How low can the lattice energy of rigid-ion TiTe₂ be, over all crystal structures?

Ions are modelled as classical hard spheres with central point charges: Ti⁴⁺ of radius 0.6 Å and Te²⁻ of radius 2.2 Å. Two ions that don't overlap have the energy Z_i Z_j/r, with r in Å, so the unit is e²/(4πε₀ Å), about 14.4 eV. The radii only define a model, which needn't reproduce a real compound. Bound E₀, the infimum of the Ewald energy per formula unit over all periodic arrangements with the composition TiTe₂, at any density and with any cell.

Bounds are rounded outwards (lower ones down, upper ones up). Gaps and the bounds on M come from the printed energy bounds.

Onsager spreads each charge over its ion's surface. By Newton's theorem no pair energy changes, and the total with the self-energies Z²/(2R) is a nonnegative field energy. So E₀ ≥ −(16/0.6 + 8/2.2)/2 ≈ −(26.6667 + 3.6364)/2 ≥ −15.16. Shells of like sign may overlap, since that only lowers their repulsion. So the cations' shells can grow by δ if the anions' shrink by δ. The best δ solves 16/(0.6 + δ)² = 8/(2.2 − δ)², and δ = 1.04 gives E₀ ≥ −(16/1.64 + 8/1.16)/2 ≈ −(9.7561 + 6.8966)/2 ≥ −8.33.

The contact distances are Ti–Ti 1.2, Ti–Te 2.8, Te–Te 4.4, and the radius ratio is 0.27. Each structure type (or its antitype) below has its free parameters tuned within a range and is shrunk until ions touch. Only the lowest six of seven types, and their nearest shells, are listed.
type | Te around Ti | touching, to 0.5% | volume (Å³) | E, at most
ideal cristobalite | 4 at 2.80, 12 at 7.05 | Ti–Te | 270 | −6.361
cuprite | 4 at 2.80, 12 at 5.36 | Ti–Te | 135 | −6.346
rutile (c/a = 0.73) | 2 at 2.80, 4 at 3.39 | Ti–Te, Te–Te | 129 | −6.144
anatase (c/a = 3) | 4 at 3.05, 2 at 3.87 | Te–Te | 160 | −5.944
CdI₂ (c/a = 1.56) | 6 at 3.16, 6 at 5.52 | Te–Te | 126 | −5.618
fluorite | 8 at 3.81, 24 at 7.30 | Te–Te | 170 | −5.289
The first is Fd-3m (origin choice 1) with a = 12.93, Ti at (0, 0, 0), Te at (1/8, 1/8, 1/8).
The ideal cristobalite type lies 1.969 above the better smearing bound. No shells overlap in it, so all of that is field energy.

More generally, replace each pair energy by a smooth h_ij(r) that is no larger beyond contact. If the matrix of Fourier transforms ĥ_ij(k) is positive semidefinite, the sum of h over all pairs and self-pairs is a sum of squares over k, so E₀ ≥ −[h_TiTi(0) + 2h_TeTe(0)]/2. A semidefinite program takes h_ij as a Gaussian-smoothed pair energy plus a polynomial in r² times a Gaussian, and interval arithmetic verifies it. Its dual is the relaxed optimum, a set of neighbour shells (uncertified, and counted only above 0.02 neighbours) that no crystal need have. Gaps are relative to the best lattice energy found.
method | Te touching Ti | h_TiTi(0), h_TeTe(0) | lower bound | gap | seconds (per Gaussian width)
ionic radii | – | 26.667, 1.818 | −15.16 | 138% | –
shifted radii | – | 9.756, 3.448 | −8.33 | 31% | –
degree 3 | 5.45 | 6.781, 3.480 | −6.871 | 8.0% | 0.5
degree 7 | 5.03 | 6.8961, 3.2520 | −6.701 | 5.3% | 0.6
degree 15 | 4.99 | 6.8881, 3.2441 | −6.689 | 5.2% | 0.8
degree 23 | 4.99 | 6.889, 3.243 | −6.688 | 5.1% | 1.3
So −6.688 ≤ E₀ ≤ −6.361.

nearest shells | relaxed optimum | ideal cristobalite type
Ti around Ti | 8.65 at 5.33, 5.81 at 6.58 | 4 at 5.60, 12 at 9.14
Te around Ti | 4.99 at 2.80, 21.3 at 5.88 | 4 at 2.80, 12 at 7.05
Te around Te | 12.4 at 4.40, 13.3 at 6.76 | 6 at 4.57, 12 at 7.92
Without the hard cores between like charges, the bound falls to −7.46, and the optimum has Te–Te pairs at 3.09.

Write E = −8M/2.8, so that M is the Madelung constant at the contact distance. The ideal cristobalite type has M ≥ 2.226, and no arrangement of these ions has M > 2.341.